Two coupled potential curves

(a) A particle on the line with two internal states has H = −d²/dx² + [[V₁, C], [C, V₂]] (ħ²/2m = 1), with V₁ = 4x² + 2x, V₂ = x² − 6x and C = 5. Enclose its lowest energy E₀.
(b) As in (a), with V₂ = x² − 6x + 1.
(c) As in (a), with V₂ = x² − 6x + 4.

Bounds are rounded outwards (lower ones down, upper ones up). Gaps and percentages come from the rounded numbers as printed.

(a) Each channel obeys −d²/dx² ≥ W′ − W² with a W of its own. So with Uᵢ = Vᵢ + Wᵢ′ − Wᵢ², H ≥ E if U₁ > E and (U₁ − E)(U₂ − E) ≥ C² everywhere.

The uncoupled oscillators' W₁ = 2x + 1/2 and W₂ = x − 3 give the constants 7/4 and −8, so E₀ ≥ −25/8 − √((39/8)² + 25) = −25/8 − √3121/8 > −10.109.

Take W₁ = W₂ = 2x/3 − 11/6, and E = −71/8. Then
  U₁ − E = 32x²/9 + 40x/9 + 445/72 = (32/9)(x + 5/8)² + 115/24
  U₂ − E = 5x²/9 − 32x/9 + 445/72
  (U₁ − E)(U₂ − E) − C² = 160x⁴/81 − 824x³/81 + 2075x²/216 + 445x/81 + 68425/5184 = (160/81)(x² − 103x/40 − 5/4)² + (521/360)(x − 1300/521)² + 110275/100032
so E₀ ≥ −71/8 = −8.875.

Upper bound. Put exp(−a(x − bᵢ)²/2) in channel i, with overlap exp(−a(b₁ − b₂)²/4). For a = 1, b₁ = 9/4 and b₂ = 11/4, the channels' energies are 1/2 + 2 + 99/4 = 109/4 and 1/2 + 1/2 − 143/16 = −127/16, and their coupling is 5e^(−1/16). So E₀ ≤ 309/32 − √((563/32)² + 25e^(−1/8)) < −8.553.

So −8.875 ≤ E₀ ≤ −8.553, a gap of 34% of the height above the lower adiabatic curve's minimum (0.936). Numerically (uncertified) E₀ ≈ −8.5656. On the same scale the lower bounds −10.109 and −8.875 miss it by 165% and 33%, and the upper by 1.3%.

(b) The uncoupled oscillators' W₁ = 2x + 1/2 and W₂ = x − 3 give the constants 7/4 and −7, so E₀ ≥ −21/8 − √((35/8)² + 25) = −21/8 − 5√113/8 > −9.269.

Take W₁ = W₂ = 3x/4 − 23/12, and E = −127/16. Then
  U₁ − E = 55x²/16 + 39x/8 + 361/72 = (55/16)(x + 39/55)² + 26021/7920
  U₂ − E = 7x²/16 − 25x/8 + 433/72
  (U₁ − E)(U₂ − E) − C² = 385x⁴/256 − 551x³/64 + 1099x²/144 + 3931x/288 + 26713/5184 = (x − 10/3)²[(385/256)(x + 544/1155)² + 631/36960] + (1/64)(x + 71/9)² + 23/81
so E₀ ≥ −127/16 > −7.938.

For a = 1, b₁ = 9/4 and b₂ = 11/4, the channels' energies are 1/2 + 2 + 99/4 = 109/4 and 1/2 + 1/2 − 127/16 = −111/16, and their coupling is 5e^(−1/16). So E₀ ≤ 325/32 − √((547/32)² + 25e^(−1/8)) < −7.571.

So −7.938 ≤ E₀ ≤ −7.571, a gap of 39% of the height above the lower adiabatic curve's minimum (0.930). Numerically (uncertified) E₀ ≈ −7.5833. On the same scale the lower bounds −9.269 and −7.938 miss it by 181% and 38%, and the upper by 1.3%.

(c) The uncoupled oscillators' W₁ = 2x + 1/2 and W₂ = x − 3 give the constants 7/4 and −4, so E₀ ≥ −9/8 − √((23/8)² + 25) = −9/8 − √2129/8 > −6.893.

Take W₁ = W₂ = x/2 − 7/6, and E = −21/4. Then
  U₁ − E = 15x²/4 + 19x/6 + 79/18 = (15/4)(x + 19/45)² + 2009/540
  U₂ − E = 3x²/4 − 29x/6 + 151/18
  (U₁ − E)(U₂ − E) − C² = 45x⁴/16 − 63x³/4 + 175x²/9 + 289x/54 + 3829/324 = (45/16)(x² − 14x/5 − 2/3)² + (103/90)(x − 695/309)² + 2953/618
so E₀ ≥ −21/4 = −5.25.

Take W₁ = x/2 − 1/4 and W₂ = 4x/5 − 11/5, and E = −29/6. Then
  U₁ − E = 15x²/4 + 9x/4 + 253/48 = (15/4)(x + 3/10)² + 74/15
  U₂ − E = 9x²/25 − 62x/25 + 719/150
  (U₁ − E)(U₂ − E) − C² = 27x⁴/20 − 849x³/100 + 5717x²/400 − 343x/150 + 1907/7200 = (27/20)(x² − 283x/90 + 3/10)² + (403/3000)(x + 781/806)² + 125/7254
so E₀ ≥ −29/6 > −4.834.

For a = 4/5, b₁ = 2 and b₂ = 14/5, the channels' energies are 2/5 + 5/2 + 20 = 229/10 and 2/5 + 5/8 − 124/25 = −787/200, and their coupling is 5e^(−16/125). So E₀ ≤ 3793/400 − √((5367/400)² + 25e^(−32/125)) < −4.637.

So −4.834 ≤ E₀ ≤ −4.637, a gap of 22% of the height above the lower adiabatic curve's minimum (0.899). Numerically (uncertified) E₀ ≈ −4.6499. On the same scale the lower bounds −6.893, −5.250 and −4.834 miss it by 250%, 67% and 20%, and the upper by 1.4%.